The ground-state spin of spins 1 on a 9-site fragment of the kagome lattice

All 9 sites have spin s = 1. H = Σ J Sᵢ·Sⱼ over 12 bonds:
J = 2 on 1–3, 1–4, 2–3, 3–4, 3–6, 4–5, 4–7, 8–9
J = 1 on 2–6, 5–7, 6–8, 7–9
Without diagonalizing, which total spin from 0 to 9 has the least energy E(S)? M is the total Sᶻ.

Bounds are rounded outwards (lower ones down, upper ones up). Differences and the percentage come from the printed bounds.

Lieb–Mattis fails on the loop 1–3–4–1, with its 3 antiferromagnetic bonds. A best collinear state turns 3, 5, 7, 8 down and frustrates 1–4, 2–6, 5–7, for an energy −20 + 2×4 = −12 and |M| = 1.

S(A) sums the spins on the sites A, and a ⊗ b → c gives the sizes of two spins and of their sum. In a coupled state Sᵢ acts as gᵢS(A) (projection theorem), with g = 1 at first. Joining A to B adds the energy K times the product S(A)·S(B), where K = Σ J gᵢgⱼ over the bonds between them:
  Align S(3,5) to 2: g = 1/2.
  Align S(6,9) to 2: g = 1/2.
  S(6,9) with S₈, 2 ⊗ 1 → 1: product (2 − 6 − 2)/2 = −3, K = 1×(1/2) + 2×(1/2) = 1.5, energy −4.5; g scales by (6 − 3)/2 = 3/2 and −1/2.
  S₄ with S(6,8,9), 1 ⊗ 1 → 2: product (6 − 2 − 2)/2 = 1, K = 0, energy 0; g scales by 1/2 and 1/2.
  S(4,6,8,9) with S₇, 2 ⊗ 1 → 1: product (2 − 6 − 2)/2 = −3, K = 2×(1/2) + 1×(3/8) = 1.375, energy −4.125; g scales by (6 − 3)/2 = 3/2 and −1/2.
  S₁ with S(4,6,7,8,9), 1 ⊗ 1 → 1: product (2 − 2 − 2)/2 = −1, K = 2×(3/4) = 1.5, energy −1.5; g scales by 1/2 and 1/2.
  S(1,4,6,7,8,9) with S₂, 1 ⊗ 1 → 2: product (6 − 2 − 2)/2 = 1, K = 1×(9/32) = 9/32, energy 9/32; g scales by 1/2 and 1/2.
  S(1,2,4,6,7,8,9) with S(3,5), 2 ⊗ 2 → 0: product (0 − 6 − 6)/2 = −6, K = 2×(1/4)×(1/2) + 2×(1/2)×(1/2) + 2×2×(3/16)×(1/2) + 2×(9/64)×(1/2) + 1×(−1/8)×(1/2) = 77/64, energy −231/32.
So min E ≤ −4.5 − 4.125 − 1.5 + 9/32 − 231/32 = −17.0625, with S = 0. A matrix-product state certifies E(2) ≤ −18.568. Any sector with a lower bound above that is out.

Split H − 6M into solvable pieces, whose minima add up to a lower bound. M′ is a piece's own M:
  −S₂·S₆ is least at 1 ⊗ 1 → 2: −1; likewise S₅·S₇
  S₆·S₈ − 2M′ is least at 1 ⊗ 1 → 1: −1 − 2×1 = −3; likewise S₇·S₉
  2 S₈·S₉ − 4M′ is least at 1 ⊗ 1 → 1: 2×(−1) − 4×1 = −6
  S(1,3,4)² − 2M′ is least at spin 0: 0 − 2×0 = 0
  S(2,3,6)² − 4M′ is least at spin 1: 2 − 4×1 = −2; likewise S(4,5,7)²
Bonds in several pieces get their full J: 2 − 1 = 1 on 2–6 (and bonds equivalent by symmetry). The pieces' fields total 2 on 1; 4 on 2, 5; 4 + 2 = 6 on 3, 4, 6, 7, 8, 9. The field missing on single spins costs at most 4×1 + 2×2×1 = 8. Subtract the squares' s(s+1) terms, 18. The sum is −2×1 − 2×3 − 6 − 2×2 − 8 − 18 = −44, so at M = S, E(S) ≥ −44 + 6S. That reaches −18.568 at S ≈ 4.24, and excludes S ≥ 5.

A moment bound minimizes ⟨H⟩ requiring only ⟨O†O⟩ ≥ 0 for spin polynomials O of a given degree (at degree 3, scalars and vectors on connected sites), and that S² acts as S(S+1) in the moments used. Optimality adds two facts about a sector's lowest state: ⟨[H, Sᵢ·Sⱼ×Sₖ]⟩ = 0, and ⟨[O, [H, O]]⟩ ≥ 0 for O = Σ c Sᵢ·Sⱼ. Certified bounds on E(S) (costs are for S = 2), with a dash where one wasn't run:
S | multiplets | degree 1 (20 moments, <0.1 s) ≥ | degree 2 (366, 0.2 s) ≥ | + optimality (366, 0.3 s) ≥ | + degree 3 (1277, 2 s) ≥ | trial ≤
0 | 232 | −24.667 | −18.416 | – | – | −17.062
1 | 603 | −25.667 | −19.061 | −18.980 | −18.598 | −18.408
2 | 750 | −25.938 | −19.045 | −18.963 | −18.658 | −18.568
3 | 672 | −25.502 | −18.088 | −18.005 | −17.717 | −17.636
4 | 468 | −24.097 | −15.617 | – | – | –
The spins not listed are already excluded.

Degree 1 removes none; degree 2 removes S = 0, 3 and 4; optimality removes none; degree 3 removes none. E(2) is enclosed to 0.09 (0.48% of 18.568). The bounds don't decide between S = 1 and 2. The trial energy for S = 1 is 0.16 above that for 2, and E(1) is enclosed to 0.19.

Uncertified mean ⟨Sᶻᵢ⟩ at M = S = 2 in the last relaxation (trial state in brackets): 0.84 (0.85) on {1}, 0.75 (0.76) on {2,5}, −0.39 (−0.40) on {3,4}, 0.23 (0.22) on {6,7}, −0.01 (−0.01) on {8,9}. Over all sites they add up to M, apart from rounding.